Ground-state positivity for a multi-spin Ising model in a transverse field on a strip of four triangles

Each site has a spin ½ with Pauli matrices X, Y, Z, and a string is a product of these. Without a trial state, bound ⟨O⟩ from below in every ground state, for
  (a) H = −Z₁Z₂Z₃ − 3Z₂Z₃Z₄ − 3Z₃Z₄Z₅ − Z₄Z₅Z₆ − X₁ − X₂ − X₃ − X₄ − X₅ − X₆
    O = Z₃Z₄Z₅
  (b) H = Z₁Z₂Z₃ + 2Z₂Z₃Z₄ + 2Z₃Z₄Z₅ + Z₄Z₅Z₆ − X₁ − X₂ − X₃ − X₄ − X₅ − X₆
    O = −Z₄Z₅Z₆
  (c) H = 2Z₁Z₂Z₃ + 3Z₂Z₃Z₄ + 3Z₃Z₄Z₅ + 3Z₄Z₅Z₆ − 4X₁ − 4X₂ − 2X₃ − 5X₄ − 2X₅ − 5X₆
    O = X₁
  (d) H = 4Z₁Z₂Z₃ + 2Z₂Z₃Z₄ + 2Z₃Z₄Z₅ + 4Z₄Z₅Z₆ − 3X₁ − 3X₂ − X₃ − X₄ − 3X₅ − 3X₆
    O = −Z₄Z₅Z₆

Lower bounds are rounded down. Percentages come from the rounded numbers as printed.

(a) No operator A can lower a ground state's energy E₀, so ⟨A†[H, A]⟩ = ⟨A†(H − E₀)A⟩ ≥ 0. Write Re for the Hermitian part. Squares have nonnegative means in any state. A commutator with H has mean 0 in any eigenstate. Take
  A₁ = 9Y₅ − 6iZ₃Z₄X₅ + 8iZ₅
    [H, A₁] = 54iZ₃Z₄X₅ − 52Y₅ + 18iZ₄X₅Z₆ − 12Z₃Y₅Z₆ + 12Y₃Z₄X₅ + 12Z₃Y₄X₅ − 18iZ₅
    Re(A₁†[H, A₁]) = −936 + 798Z₃Z₄Z₅ + 234Z₄Z₅Z₆ − 216Z₃Z₆ + 72X₃ + 72X₄ + 578X₅ + 96Z₃X₅Z₆ + 96Y₃Z₄Y₅ + 96Z₃Y₄Y₅
  A₂ = 5 − 6Z₃Z₄Z₅ + 3Z₃Z₆ + iZ₃Y₄Z₅ + 4iZ₃Z₄Y₅
    A₂†A₂ = 87 − 60Z₃Z₄Z₅ + 30Z₃Z₆ − 36Z₄Z₅Z₆ − 12X₄ − 48X₅ + 8X₄X₅
  A₃ = 1 − 2Z₃Z₄Z₅ − Z₄Z₅Z₆ + 2iY₃Z₄Z₅
    A₃†A₃ = 10 − 4Z₃Z₄Z₅ − 2Z₄Z₅Z₆ + 4Z₃Z₆ − 8X₃
  i[H, Z₃Z₄Y₅]/2 = −3X₅ − Z₃X₅Z₆ − Y₃Z₄Y₅ − Z₃Y₄Y₅ + Z₃Z₄Z₅, whose mean is 0
Let W = Re(A₁†[H, A₁]) + 6A₂†A₂ + 9A₃†A₃ + 96(i[H, Z₃Z₄Y₅]/2), and compare it with O term by term:
operator | coefficient in W | in 498·O
Z₃Z₄Z₅ | 798 + 6·(−60) + 9·(−4) + 96 = 498 | 498
Z₄Z₅Z₆ | 234 + 6·(−36) + 9·(−2) = 0 | 0
Z₃Z₆ | −216 + 6·30 + 9·4 = 0 | 0
X₃ | 72 + 9·(−8) = 0 | 0
X₄ | 72 + 6·(−12) = 0 | 0
X₅ | 578 + 6·(−48) + 96·(−3) = 2 | 0
Z₃X₅Z₆ | 96 + 96·(−1) = 0 | 0
Y₃Z₄Y₅ | 96 + 96·(−1) = 0 | 0
Z₃Y₄Y₅ | 96 + 96·(−1) = 0 | 0
X₄X₅ | 6·8 = 48 | 0
1 | −936 + 6·87 + 9·10 = −324 | 0
So 498·O = W + 324 − 2X₅ − 48X₄X₅. As ⟨W⟩ ≥ 0 and no string's mean exceeds 1 in size, ⟨O⟩ ≥ (324 − 2 − 48)/498 = 137/249 ≥ 0.5502.

Numerically (uncertified) the mean is 0.875, of which the bound proves 63%.

(b) Take
  A₁ = Z₃Z₄Y₅ + 2iX₅X₆
    [H, A₁] = −4iX₅ − 8Z₃Z₄Y₅X₆ − 2iZ₃X₅Z₆ + 2iY₃Z₄Y₅ + 2iZ₃Y₄Y₅ − 2iZ₃Z₄Z₅
    Re(A₁†[H, A₁]) = −20Z₃Z₄Z₅ − 16X₆ − 2Z₄Z₅Z₆ + 2X₃ + 2X₄ + 2X₅
  A₂ = 7X₆ − 2iZ₄Z₅Y₆
    [H, A₂] = 14iZ₄Z₅Y₆ − 4X₆ + 4Y₄Z₅Y₆ + 4Z₄Y₅Y₆ − 4Z₄Z₅Z₆
    Re(A₂†[H, A₂]) = −56 − 106Z₄Z₅Z₆ + 8X₄ + 8X₅ + 8X₆
  A₃ = 1 − 2X₄ + iZ₃Y₄Z₅ + X₄X₅
    A₃†A₃ = 7 + 4Z₃Z₄Z₅ − 4X₄ − 4X₅ + 2X₄X₅
Let W = 4Re(A₁†[H, A₁]) + 9Re(A₂†[H, A₂]) + 20A₃†A₃:
operator | in W | in 962·O
Z₄Z₅Z₆ | 4·(−2) + 9·(−106) = −962 | −962
Z₃Z₄Z₅ | 4·(−20) + 20·4 = 0 | 0
X₆ | 4·(−16) + 9·8 = 8 | 0
X₃ | 4·2 = 8 | 0
X₄ | 4·2 + 9·8 + 20·(−4) = 0 | 0
X₅ | 4·2 + 9·8 + 20·(−4) = 0 | 0
X₄X₅ | 20·2 = 40 | 0
1 | 9·(−56) + 20·7 = −364 | 0
So 962·O = W + 364 − 8X₆ − 8X₃ − 40X₄X₅. Thus ⟨O⟩ ≥ (364 − 8 − 8 − 40)/962 = 154/481 ≥ 0.3201.

Numerically the mean is 0.487, of which the bound proves 66%.

(c) Take
  A₁ = 10Z₁ − 9iY₁
    [H, A₁] = −36X₁Z₂Z₃ + 80iY₁ − 72Z₁
    Re(A₁†[H, A₁]) = −1440 − 324Z₁Z₂Z₃ + 1448X₁
  A₂ = 4 + 10Z₁Z₂Z₃ − 9iY₁Z₂Z₃
    A₂†A₂ = 197 + 80Z₁Z₂Z₃ − 180X₁
Let W = Re(A₁†[H, A₁]) + 4A₂†A₂:
operator | in W | in 728·O
X₁ | 1448 + 4·(−180) = 728 | 728
Z₁Z₂Z₃ | −324 + 4·80 = −4 | 0
1 | −1440 + 4·197 = −652 | 0
So 728·O = W + 652 + 4Z₁Z₂Z₃. Thus ⟨O⟩ ≥ (652 − 4)/728 = 81/91 ≥ 0.8901.

Numerically the mean is 0.976, of which the bound proves 91%.

(d) Take
  A₁ = 9Y₆ + 5iZ₄Z₅X₆ + 8iZ₆
    [H, A₁] = −72iZ₄Z₅X₆ − 88Y₆ − 10Y₄Z₅X₆ − 30Z₄Y₅X₆ − 54iZ₆
    Re(A₁†[H, A₁]) = −1584 − 1088Z₄Z₅Z₆ + 50X₄ + 150X₅ + 1190X₆ − 80Y₄Z₅Y₆ − 240Z₄Y₅Y₆
  A₂ = 5 − X₅ − 5X₆ + 3iZ₄Z₅Y₆
    A₂†A₂ = 60 − 10X₅ − 50X₆ + 10X₅X₆ − 6Z₄Y₅Y₆ + 30Z₄Z₅Z₆
  i[H, Z₄Z₅Y₆]/2 = 4X₆ − Y₄Z₅Y₆ − 3Z₄Y₅Y₆ + 3Z₄Z₅Z₆, whose mean is 0
Let W = Re(A₁†[H, A₁]) + 15A₂†A₂ − 110(i[H, Z₄Z₅Y₆]/2):
operator | in W | in 968·O
Z₄Z₅Z₆ | −1088 + 15·30 − 110·3 = −968 | −968
X₄ | 50 | 0
X₅ | 150 + 15·(−10) = 0 | 0
X₆ | 1190 + 15·(−50) − 110·4 = 0 | 0
Y₄Z₅Y₆ | −80 − 110·(−1) = 30 | 0
Z₄Y₅Y₆ | −240 + 15·(−6) − 110·(−3) = 0 | 0
X₅X₆ | 15·10 = 150 | 0
1 | −1584 + 15·60 = −684 | 0
So 968·O = W + 684 − 50X₄ − 30Y₄Z₅Y₆ − 150X₅X₆. Thus ⟨O⟩ ≥ (684 − 50 − 30 − 150)/968 = 227/484 ≥ 0.4690.

Numerically the mean is 0.559, of which the bound proves 84%.